A sum of squares for two coupled anharmonic coordinates

(a) A particle in two dimensions has H = −∇² + V with V = x⁴ + 9x²y² + y⁴/2 + x²/4 (ħ²/2m = 1). E₀ is its lowest energy. Enclose E₀ between a sum of squares and a Gaussian.
(b) As in (a), with V = x⁴ + 9x²y² + y⁴/2 + 9x².

Bounds are rounded outwards (lower ones down, upper ones up). Gaps and percentages come from the rounded numbers as printed.

(a) For any real vector field W, H = ΣAᵢ†Aᵢ + U with Aᵢ = ∂ᵢ + Wᵢ and U = V + div W − |W|². So E₀ ≥ min U.

W = (x, y) has div W = 2 and |W|² = x² + y², so
  U = x⁴ + 9x²y² + y⁴/2 − 3x²/4 − y² + 2
    = (x² + y²/2 − 3/8)² + (1/4)(y² − 5/4)² + 8x²y² + 47/32
and E₀ ≥ 47/32 > 1.46.

W = (4x/3, y) has div W = 7/3 and |W|² = 16x²/9 + y², so
  U = x⁴ + 9x²y² + y⁴/2 − 55x²/36 − y² + 7/3
    = (x² + 2y²/3 − 55/72)² + (1/18)(y² + 1/6)² + 23x²y²/3 + 1007/576
and E₀ ≥ 1007/576 > 1.74.

Upper bound. Let ψ² be Gaussian with variances (α, β) and mean 0, so that its kinetic energy is 1/(4α) + 1/(4β). Here ⟨V⟩ = 3α² + 9αβ + 3β²/2 + α/4. With α = 1/4 and β = 1/4, E₀ ≤ (1 + 1) + (3/16 + 9/16 + 3/32 + 1/16) = 93/32 < 2.91.

So 1.74 ≤ E₀ ≤ 2.91, a gap of 42% of the zero-point energy. Numerically (uncertified) E₀ ≈ 2.811. On the same scale the lower bounds 1.46 and 1.74 miss it by 48% and 38%, and the upper by 3.5%.

(b) W = (x, y) has div W = 2 and |W|² = x² + y², so
  U = x⁴ + 9x²y² + y⁴/2 + 8x² − y² + 2
    = (x² − y²/2 + 1/2)² + (1/4)(y² − 1)² + 10x²y² + 7x² + 3/2
and E₀ ≥ 3/2 = 1.5.

W = (16x/5, y) has div W = 21/5 and |W|² = 256x²/25 + y², so
  U = x⁴ + 9x²y² + y⁴/2 − 31x²/25 − y² + 21/5
    = (x² + y²/2 − 31/50)² + (1/4)(y² − 19/25)² + 8x²y² + 4589/1250
and E₀ ≥ 4589/1250 > 3.671.

Upper bound. Here ⟨V⟩ = 3α² + 9αβ + 3β²/2 + 9α. With α = 1/8 and β = 1/3, E₀ ≤ (2 + 3/4) + (3/64 + 3/8 + 1/6 + 9/8) = 857/192 < 4.464.

So 3.671 ≤ E₀ ≤ 4.464, a gap of 18% of the zero-point energy. Numerically (uncertified) E₀ ≈ 4.4094. On the same scale the lower bounds 1.500 and 3.671 miss it by 66% and 17%, and the upper by 1.2%.